Certifying the spin gap of a C₁₀H₆ hydrocarbon with one square and two pentagons in the Pariser–Parr–Pople model

The molecule is C₁₀H₆, with the SMILES C1=CC2=C3C=CC=C3C2=C1. Its 10 carbons, numbered in that order, have one π orbital each, and the 12 bonds are 1–2–…–10, 1–10, 3–9 and 4–8. The Hamiltonian is H = −t Σ hᵢⱼ + U Σ nᵢ↑nᵢ↓ + Σ Vᵢⱼ(nᵢ − 1)(nⱼ − 1), where hᵢⱼ = Σσ (c†ᵢσ cⱼσ + h.c.) hops along a bond. Here t = 2.4 eV and U = 11.13 eV. The geometry is idealized as flat, with bonds of 1.4 Å and regular rings. The last sum has each pair of atoms once. At r Å apart, Vᵢⱼ is the Mataga–Nishimoto form U/(1 + Ur/14.4) rounded to 0.01 eV, which at the shortest distances gives 5.35 eV at 1.40 Å, 4.40 eV at 1.98 Å and 4.05 eV at 2.265 Å.

For 10 π electrons in this finite lattice model, E(S) is the lowest energy with total spin S. Which spin lies lowest, and by how much?

Bounds are rounded outwards (lower ones down, upper ones up). Gaps and ratios come from the rounded numbers.

The Hückel levels are −6.148, −4.157, −2.400 (twice), −0.994, 0, 2.400, 3.748, 4.157 and 5.794 eV, so 10 free electrons close a shell below a gap of 0.994 eV. Atom by atom, the frontier orbitals are (0, 0.46, 0.19, −0.19, −0.46, 0, 0.46, 0.19, −0.19, −0.46) at −0.994 eV and (0.41, 0, −0.41, 0.41, 0, −0.41, 0, 0.41, −0.41, 0) at 0 eV. The odd ring on atoms 4, 5, 6, 7 and 8 puts the graph outside Lieb's theorem. The table has the first four of the six possible spins.

S | multiplets | free electrons | E(S) ≤ (Lanczos vector)
0 | 19,404 | −32.20 | −19.394
1 | 29,700 | −31.20 | −18.849
2 | 12,375 | −26.40 | −16.002
3 | 1,925 | −20.26 | −11.903

The trial states suggest Δ = E(1) − E(0) ≈ 0.545 eV, but a positive lower bound on Δ needs a lower bound on E(1) above −19.394 eV. We minimize ⟨H⟩ over moments for which ⟨A†B⟩ is a positive semidefinite matrix, and verify the dual solution in interval arithmetic. The sector enters as ⟨A†Z⟩ = 0 for Z = Σnᵢ − 10 and the total Sᶻ − S and S⁺, which annihilate a multiplet's top state. Moments are averaged over the four permutations of the atoms that preserve H. Rung 0 draws A and B from 1, cᵢσ, nᵢ, nᵢ↑nᵢ↓, cᵢ↑cᵢ↓ and the spins Sᵢ, and each later rung adds a family, all together with adjoints, spin-rotated images and i ↔ j.

rung | added | moments | seconds | E(0) ≥ | E(1) ≥ | Δ ≥ | Δ ≤
0 | – | 104 and 183 | 0.4 | −31.796 | −31.158 | −11.764 | 12.947
1 | nᵢ↓cᵢ↑ on the 10 atoms | 142 and 259 | 0.4 | −23.595 | −22.530 | −3.136 | 4.746
2 | c†c and cc on all 45 pairs (the D, Q and G conditions) | 864 and 2179 | 57 | −20.394 | −19.583 | −0.189 | 1.545
3 | Sᶻᵢcⱼ↑ + S⁻ᵢcⱼ↓ on the 12 bonds | 981 and 2413 | 60 | −20.315 | −19.550 | −0.156 | 1.466
4 | nᵢcⱼ↑ on the 12 bonds | 1201 and 2863 | 68 | −20.244 | −19.503 | −0.109 | 1.395
5 | c†ⱼ↓cᵢ↑cᵢ↓ on the 12 bonds | 1517 and 3496 | 86 | −20.184 | −19.482 | −0.088 | 1.335

No rung proves Δ > 0: the last leaves 0.633 eV between the bounds on E(1), which is 1.2 times the expected gap. The differences of each rung's two lower bounds, 1.065, 0.811, 0.765, 0.741 and 0.702 eV from rung 1 on, are only estimates. At rung 2, a rotation-invariant mixture with only ⟨S²⟩ ≥ 2 has 864 moments and gives E(1) ≥ −20.134 eV, a loss of 0.551 eV. Keeping Sᶻ = 1 but dropping the condition on S⁺ gives −19.589 eV, a loss of 0.006 eV.

Some uncertified moments at rung 5, beside the symmetry-averaged trial states', are:

moment | S = 0, optimum | S = 0, trial | S = 1, optimum | S = 1, trial
⟨Sᶻ₁⟩ | 0.000 | 0.000 | 0.080 | 0.070
⟨Sᶻ₂⟩ | 0.000 | 0.000 | 0.111 | 0.114
⟨Sᶻ₃⟩ | 0.000 | 0.000 | 0.099 | 0.101
⟨h₁₂⟩ | 1.098 | 1.120 | 1.107 | 1.140
⟨h₂₃⟩ | 1.110 | 1.208 | 0.983 | 0.978
⟨h₃₄⟩ | 0.963 | 1.042 | 0.801 | 0.803
⟨h₃₉⟩ | 0.563 | 0.364 | 0.832 | 0.859
electrons per orbital at −2.400 | 1.819 | 1.835 | 1.802 | 1.823
electrons per orbital at −0.994 | 1.496 | 1.797 | 1.072 | 1.057
electrons per orbital at 0.000 | 0.553 | 0.263 | 1.005 | 1.024
electrons per orbital at 2.400 | 0.192 | 0.177 | 0.190 | 0.165

For the plain Hubbard model on the same graph, in units of t, the first rungs give these lower bounds on Δ.

model | E(0) ≤ | E(1) ≤ | difference | rung 1 | rung 2 | rung 3
Hubbard, U = 1t | −11.039 | −10.739 | 0.300 | 0.132 | 0.261 | 0.264
Hubbard, U = 2t | −9.011 | −8.784 | 0.227 | −0.317 | 0.062 | 0.077
Hubbard, U = 4t | −6.111 | −5.935 | 0.176 | −0.974 | −0.348 | −0.273